Bottom of the lowest band, from local energies, in a body-centred tetragonal lattice with space group I4₁/amd

A particle in the infinite continuum has H = −∇² + V, where

V = −C₁
C₁ = cos 2x sin y sin z + cos x cos 2y cos z

The coordinates are the phases bᵢ·r of the conventional cell's reciprocal basis, so ∇² = ∂x² + ∂y² + 0.75∂z², with energies in units of ħ²b₁²/2m. Reciprocal vectors G = (h, j, l) have integer entries with h + j + l even, and |G|² = h² + j² + 0.75l². Bound the least energy E₀, which is measured from V's mean.

Bounds and percentage ranges are rounded outwards (lower limits down, upper ones up). Percentages come from the printed numbers.

Term by term V ≥ −(1×2) = −2, and subdividing the cell proves V ≥ v = −1.42. To improve on E₀ ≥ −1.42, write H = (∇ + ∇S)†·(∇ + ∇S) + ε, with S real and periodic. Here ε = V + ∇²S − |∇S|² is the local energy of exp(−S). The first term is nonnegative and annihilates exp(−S), so min ε ≤ E₀ ≤ max ε (Barta).

Build S from C₁. Each symmetrized wave C below has −∇²C = tC, so its coefficient in ∇Cᵢ·∇Cⱼ is that in CᵢCⱼ times (tᵢ + tⱼ − t)/2.

wave | t | size at most
C₁ | 5.75 | 2
C₂ = cos 2x − cos 2y | 4 | 2
C₃ = cos x sin y sin 2z | 5 | 1
C₄ = cos 2x cos 2z + cos 2y cos 2z | 7 | 2
C₅ = cos 3x sin y sin 2z − cos x sin 3y sin 2z | 13 | 2
C₆ = cos 4x + cos 4y | 16 | 2
C₇ = cos 4x cos 2z − cos 4y cos 2z | 19 | 2
C₈ = cos 4x cos 2y − cos 2x cos 4y | 20 | 2
C₉ = cos 3x sin 3y sin 2z | 21 | 1
C₁₀ = cos 4x cos 2y cos 2z + cos 2x cos 4y cos 2z | 23 | 2

C₁² = 1/4 + (1/8) C₂ − (1/4) C₃ + (1/8) C₄ − (1/4) C₅ + (1/8) C₆ − (1/8) C₇ − (1/8) C₈ + (1/4) C₉ + (1/8) C₁₀, so |∇C₁|² = 23/16 + (15/32) C₂ − (13/16) C₃ + (9/32) C₄ + (3/16) C₅ − (9/32) C₆ + (15/32) C₇ + (17/32) C₈ − (19/16) C₉ − (23/32) C₁₀

For S = s₁C₁, ε has mean −1.4375 s₁², and its terms include C₁ times −1 − 5.75 s₁.

The coefficient −4/23 would make ∇²S cancel V. Tuned for a term-by-term estimate, S = −0.17 C₁ gives
ε = −0.04154375 − 0.0225 C₁ − 0.013546875 C₂ + 0.02348125 C₃ − 0.008128125 C₄ − 0.00541875 C₅ + 0.008128125 C₆ − 0.013546875 C₇ − 0.015353125 C₈ + 0.03431875 C₉ + 0.020771875 C₁₀.
The waves add up to at most 0.27259 in size, so E₀ ≥ −0.3142.

Subdivision proves −0.1453 ≤ ε ≤ 0.032 everywhere.

Since min ε is concave in S, it can be maximized numerically, and then proved by subdivision. The listed waves join S in order of their terms' sizes in the last ε above. The shortfall is measured from the upper end of −0.04346 ≤ E₀ ≤ −0.04345, which Ritz's method and a Schur complement give in 658 fully symmetric functions (the ground state is positive, so it has that symmetry).

waves in S | rounded coefficient of C₁ | E₀ ≥ | relative shortfall | time
C₁ | −0.17 | −0.1453 | 234% | 78 ms
+ C₉, C₁₀ | −0.17 | −0.0980 | 126% | 0.4 s
+ C₂, C₇, C₈ | −0.17 | −0.0749 | 72% | 4.3 s
+ C₃, C₄, C₅, C₆ | −0.17 | −0.0486 | 12% | 0.6 s
+ 10 more from the previous row's ε | −0.17 | −0.0449 | 3.3% | 0.98 s

The dual of the first row minimizes the energy over densities subject only to the uncertainty relation ⟨−∇²⟩ ≥ (529/64) ⟨C₁⟩²/⟨23/16 + (15/32) C₂ − (13/16) C₃ + (9/32) C₄ + (3/16) C₅ − (9/32) C₆ + (15/32) C₇ + (17/32) C₈ − (19/16) C₉ − (23/32) C₁₀⟩. These means are uncertified:

mean of | relaxed density | ground state
C₁ | 0.28 | 0.09
−∇² | 0.14 | 0.043

Second-order perturbation theory gives −1²×(1/4)/5.75 ≈ −0.0434783, which is provably too low, by 0.042% to 0.066% of |E₀|.